Exactly solvable pieces for the SU(3) Heisenberg model on the orthorhombic lattice, J = (1, 1/2, 1/3)

SU(3) spins, each with three colours, sit on the infinite orthorhombic lattice (a simple cubic lattice with one coupling for each axis). Its 3D cell has one site (A), and A(1,0,0) is A shifted by (1,0,0) cells. Each cell's three bonds form three symmetry classes:
class 1, J₁ = 1: A–A(1,0,0) (making chains)
class 2, J₂ = 1/2: A–A(0,1,0) (making chains)
class 3, J₃ = 1/3: A–A(0,0,1) (making chains)
H = Σ J Pᵢⱼ counts each bond once, and Pᵢⱼ swaps two sites' colours. Bound the ground-state energy per site, e.

Decimal bounds are rounded outwards (lower ones down, upper ones up). Gaps and percentages come from the printed numbers.

Let pₖ be the mean of ⟨P⟩ over class k. The classes have 1, 1 and 1 bonds per site, so e = p₁ + (1/2)p₂ + (1/3)p₃. An operator inequality on a small piece, averaged over its symmetry copies, constrains p₁, p₂ and p₃ in any state. Minimizing e under such constraints gives a lower bound. A piece's sites are numbered as listed. The sum C of all swaps within a set equals Σ (column − row) over the boxes of its Young diagram, which has at most three rows, and subsets' diagrams combine by the Littlewood–Richardson rule. Diagrams are given by row lengths, in the order of the C terms.

Single bonds allow −1 ≤ p₁, p₂, p₃ ≤ 1, so e ≥ −11/6, with the optimum p = (−1, −1, −1).

Stars.
(a) On the three-arm star {A, A(1,0,0), A(−1,0,0), A(0,0,1)}, P₁₂+P₁₃+P₁₄ = C(1…4) − C(2…4) has minimum −2, at [2,1,1] [2,1] (C = −2, 0), and next −1, at [3,1] [3] (C = 2, 3). Its bonds 1–2, 1–3 (class 1) and 1–4 (class 3) give 2p₁ + p₃ ≥ −2, which the last optimum's −3 violates.
(b) On the four-arm star {A, A(1,0,0), A(−1,0,0), A(0,1,0), A(0,−1,0)}, P₁₂+P₁₃+P₁₄+P₁₅ = C(1…5) − C(2…5) has minimum −2, at [2,2,1] [2,2] (C = −2, 0) and [3,1,1] [3,1] (C = 0, 2), and next −1, at [4,1] [4] (C = 5, 6). Its bonds 1–2, 1–3 (class 1) and 1–4, 1–5 (class 2) give 2p₁ + 2p₂ ≥ −2, which the last optimum's −4 violates.
(c) The four-arm star {A, A(1,0,0), A(−1,0,0), A(0,0,1), A(0,0,−1)} has the levels of (b). Its bonds 1–2, 1–3 (class 1) and 1–4, 1–5 (class 3) give 2p₁ + 2p₃ ≥ −2, which the last optimum's −4 violates.
By (a), (b) and (c), e = (1/6)(2p₁ + p₃) + (1/4)(2p₁ + 2p₂) + (1/12)(2p₁ + 2p₃) ≥ −1/3 − 1/2 − 1/6 = −1, now at p = (−1, 0, 0).

Complete multipartite pieces.
(d) On the square {A, A(1,1,0), A(1,0,0), A(0,1,0)} (opposite corners first), P₁₃+P₁₄+P₂₃+P₂₄ = C(1…4) − C(3,4) − C(1,2) has minimum −2, at [2,1,1] [2] [1,1] (C = −2, 1, −1) and [2,2] [2] [2] (C = 0, 1, 1), up to swapping like groups of sites, and next 0, for example at [2,1,1] [1,1] [1,1] (C = −2, −1, −1). Its bonds 1–3, 2–4 (class 1) and 1–4, 2–3 (class 2) give 2p₁ + 2p₂ ≥ −2, which the last optimum's −2 just meets.
They gain nothing, as p = (−1, 0, 0) still satisfies all 3 inequalities kept for these pieces. The others are 2p₁ + 2p₃ ≥ −2, from equal weights on the square {A, A(1,0,1), A(1,0,0), A(0,0,1)} (opposite corners first); and 2p₂ + 2p₃ ≥ −2, from equal weights on the square {A, A(0,1,1), A(0,1,0), A(0,0,1)} (opposite corners first).

Trial states give upper bounds.
A group of n sites, antisymmetrized in n colours, has P = −1 inside. Between groups of n and m sites with s colours in common, ⟨P⟩ = s/(nm).
Colour {A, A(1,0,0)} with 1,2 and {A(0,0,1)} with 3, and repeat by (1,1,−1), (1,0,1) and (0,1,1). Then p₁ = (−1 + 2 × 0)/3 = −1/3, p₂ = (2 × 0 + 1/2)/3 = 1/6 and p₃ = (2 × 0 + 1/2)/3 = 1/6, so e ≤ −7/36 < −0.1944.
Colour {A, A(1,0,0), A(−1,0,0)} with 1,2,3, and repeat by (1,1,−1), (1,0,1) and (0,1,1). Then p₁ = (2 × (−1) + 1/3)/3 = −5/9, p₂ = 1/3 and p₃ = 1/3, so e ≤ −5/18 < −0.2777.
Random colours have e = 11/18, and the second state gains 8/9 on that.

Each row keeps the pieces above it, except in the last column. Gaps run from the exact fractions above to the −5/18 of the second state, relative to that gain.
pieces added | inequalities kept for these pieces (the strongest for each left side) | e ≥ | gap | e ≥ from these and single bonds
single bonds | 6 | −1.8334 | 175% | −1.8334
stars | 16 | −1.0000 | 81% | −1.0000
complete multipartite pieces | 3 | −1.0000 | 81% | −1.0000
The last column also rests on:
  for complete multipartite pieces, e = (1/6)p₁ + (1/4)(2p₁ + 2p₂) + (1/6)(2p₁ + 2p₃) ≥ −1/6 − 1/2 − 1/3 = −1
Of the inequalities kept in all rows together, 13 aren't printed above, as no bound in the table needs them.

So −1.0000 ≤ e ≤ −0.2777. The second state leaves slack 11/9 in (a), 14/9 in (b) and 14/9 in (c). Multiplied by 1/6, 1/4 and 1/12, that is 28%, 54% and 18% of the gap of 13/18. With e ≤ −5/18, single bonds and the lettered inequalities force p₁ ≤ 0.556.

With unweighted pieces alone, the bound depends on the number of colours as follows:
colours | inequalities that decide | e ≥
2 | 2p₁ + p₃ ≥ −1 (three-arm star); 2p₁ + 2p₂ ≥ −1 (four-arm star); 2p₁ + 2p₃ ≥ −1 (four-arm star) | −1/2
3 | 2p₁ + p₃ ≥ −2 (three-arm star); 2p₁ + 2p₂ ≥ −2 (four-arm star); 2p₁ + 2p₃ ≥ −2 (four-arm star) | −1
4 | p₁ ≥ −1 (bond); 2p₁ + 2p₂ ≥ −3 (four-arm star); 2p₁ + 2p₂ + 2p₃ ≥ −3 (six-arm star) | −5/4
5 | p₁ ≥ −1 (bond); p₂ ≥ −1 (bond); 2p₁ + 2p₂ + 2p₃ ≥ −4 (six-arm star) | −3/2
6 | p₁ ≥ −1 (bond); p₂ ≥ −1 (bond); 2p₁ + 2p₂ + 2p₃ ≥ −5 (six-arm star) | −5/3
8 | p₁ ≥ −1 (bond); p₂ ≥ −1 (bond); p₃ ≥ −1 (bond) | −11/6